Casimir inequalities for a spin-(½, 5/2, ½) Heisenberg strip with three sites, one triangle and one square per cell

Each cell n ∈ ℤ has spins aₙ, bₙ and cₙ of lengths ½, 5/2 and ½ (ħ = 1), and

H = Σₙ [aₙ·bₙ + bₙ·cₙ + aₙ·cₙ + bₙ·bₙ₊₁ + cₙ·aₙ₊₁].

Bound the ground-state energy per cell, e, in exact rationals by adding angular momenta.

Bounds and percentage ranges are rounded outwards (lower ends down, upper ends up), but a fraction's decimal after ≈ is rounded to the nearest. The gap and percentages come from the printed bounds.

Averaged over n, let x = ⟨aₙ·bₙ + bₙ·cₙ⟩/2, y = ⟨aₙ·cₙ⟩, z = ⟨bₙ·bₙ₊₁⟩ and u = ⟨cₙ·aₙ₊₁⟩, so that e = 2x + y + z + u. A block here is two groups of spins, with one coupling inside each and one between them. The pairs in a group of total length A add up to [A(A + 1) − Σs(s + 1)]/2, and groups of lengths A ≥ B have a scalar product in [−B(A + 1), AB]. A block's lowest level, averaged over its images under the lattice's symmetries, is a linear inequality on the means, and a linear program combines these.

Single bonds give x ≥ −7/4, y ≥ −3/4, z ≥ −35/4 and u ≥ −3/4, so e ≥ −7/2 − 3/4 − 35/4 − 3/4 = −55/4 = −13.75.

Blocks of three spins:
- (a₁ + b₁ + c₁)² ≥ 15/4 (spin 3/2 or more) puts its three pairs' sum at or above (15/4 − 2×3/4 − 35/4)/2, so 2x + y ≥ −13/4 (the last optimum had −17/4).
- With a₁ + c₁ of length 0 or 1, 2 b₁·(a₁ + c₁) + 7 a₁·c₁ is at least 0 − 21/4 = −21/4 or −7 + 7/4 = −21/4, so 4x + 7y ≥ −21/4 (was −49/4).
- c₁·(b₁ + a₂) ≥ −½×(3 + 1), so x + u ≥ −2 (was −5/2).
- b₂·(b₁ + b₃) ≥ −5/2×(5 + 1), so z ≥ −15/2 (was −35/4).
Then e = (3/10)(2x + y) + (1/10)(4x + 7y) + (x + u) + z ≥ −39/40 − 21/40 − 2 − 15/2 = −11. An optimal point is x = −7/4, y = 1/4, z = −15/2, u = −1/4.

Blocks of four spins:
- b₂·(b₁ + a₂ + b₃) ≥ −5/2×(11/2 + 1), so x + 2z ≥ −65/4 (was −67/4).
Then e = (1/7)(4x + 7y) + (3/7)(x + 2z) + (x + u) + (1/7)z ≥ −3/4 − 195/28 − 2 − 15/14 = −151/14 ≈ −10.7857. An optimal point is x = −5/4, y = −1/28, z = −15/2, u = −3/4. Such blocks of five or six gain nothing in x, y, z and u alone.

Bring in the uncoupled p = ⟨bₙ·aₙ₊₁ + cₙ·bₙ₊₁⟩/2, q = ⟨aₙ·bₙ₊₁ + bₙ·cₙ₊₁⟩/2 and r = ⟨bₙ·bₙ₊₂⟩, which must cancel in the end:
- With b₁ + a₂ + c₂ + b₃ of length 0, 1, 2, 3, 4, 5 or 6, 12 b₂·(b₁ + a₂ + c₂ + b₃) + 5 (b₁·a₂ + b₁·c₂ + b₁·b₃ + a₂·c₂ + a₂·b₃ + c₂·b₃) is at least −95/2, −169/2, −233/2, −275/2, −295/2, −305/2 or −305/2, so 24x + 5y + 24z + 10p + 10q + 5r ≥ −305/2.
- b₂·(b₁ + a₂ + c₂ + b₃) ≥ −5/2×(6 + 1), so x + z ≥ −35/4.
- With a₁ + c₁ of length 0 or 1, −2 b₂·(a₁ + c₁) + 5 a₁·c₁ is at least 0 − 15/4 = −15/4 or −5 + 5/4 = −15/4, so 5y − 2p − 2q ≥ −15/4.
- b₁·b₃ ≤ 5/2×5/2, so r ≤ 25/4.
Then e = (1/30)(24x + 5y + 24z + 10p + 10q + 5r) + (1/5)(x + z) + (x + u) + (1/6)(5y − 2p − 2q) − (1/6)r ≥ −61/12 − 7/4 − 2 − 5/8 − 25/24 = −21/2 = −10.5. An optimal point is x = −5/4, y = 1/4, z = −15/2, u = −3/4, p = 5/4, q = 5/4, r = 25/4.

All two-group blocks of up to six among seven consecutive spins (ordered a₁, b₁, c₁, a₂, …), with 12 unknowns, stay at −21/2. The uncoupled p, q and r were picked with hindsight, by trying subsets of the means in this program's certificate.

From above, take products of blocks in which two groups at full length are coupled to their least total spin. The projection theorem gives the moments, and a bond between blocks has their product. Periods of 1, 2 and 3 cells were searched.
- Single spins, repeated every two cells: point a₁, c₁, b₂ up and b₁, a₂, c₂ down. Then x = −5/4, y = 1/4, z = −25/4 and u = −1/4, so e ≤ −35/4 = −8.75.
- Pairs: nothing lower was found.
- Up to five spins: nothing lower was found.

Numerically, weighted clusters of 9 spins certify e ≥ −10.332 (0.6 s for the best cluster tried), and a matrix-product state of bond dimension 32 certifies e ≤ −9.987 (1 s). The gap between the rational bounds −21/2 and −35/4 is 1.75, about 18% of |e| ≈ 9.987. By the numerical bounds, the rational lower bound's own error is 9 to 30% of that gap.

The matrix-product state has x = −1.491, y = 0.234, z = −6.875, u = −0.365, p = 1.191, q = 1.140 and r = 5.468 (uncertified). Its excess over −21/2, which includes its own error, is the sum of each inequality's slack times its multiplier:

inequality | slack | multiplier | product
24x + 5y + 24z + 10p + 10q + 5r ≥ −305/2 | 3.536 | 1/30 | 0.118
x + z ≥ −35/4 | 0.384 | 1/5 | 0.077
x + u ≥ −2 | 0.144 | 1 | 0.144
5y − 2p − 2q ≥ −15/4 | 0.258 | 1/6 | 0.043
r ≤ 25/4 | 0.782 | 1/6 | 0.130

These products, from the rounded means, add up to 0.512.

With coupling J on the u bonds, e = 2x + y + z + Ju. Leaving out the uncoupled pairs, the inequalities above give:

J | optimal x, y, z, u | e ≥
0 to 3/7 | −7/4, 1/4, −7, −1/4 | −41/4 − (1/4)J
3/7 to 4 | −5/4, −1/28, −15/2, −3/4 | −281/28 − (3/4)J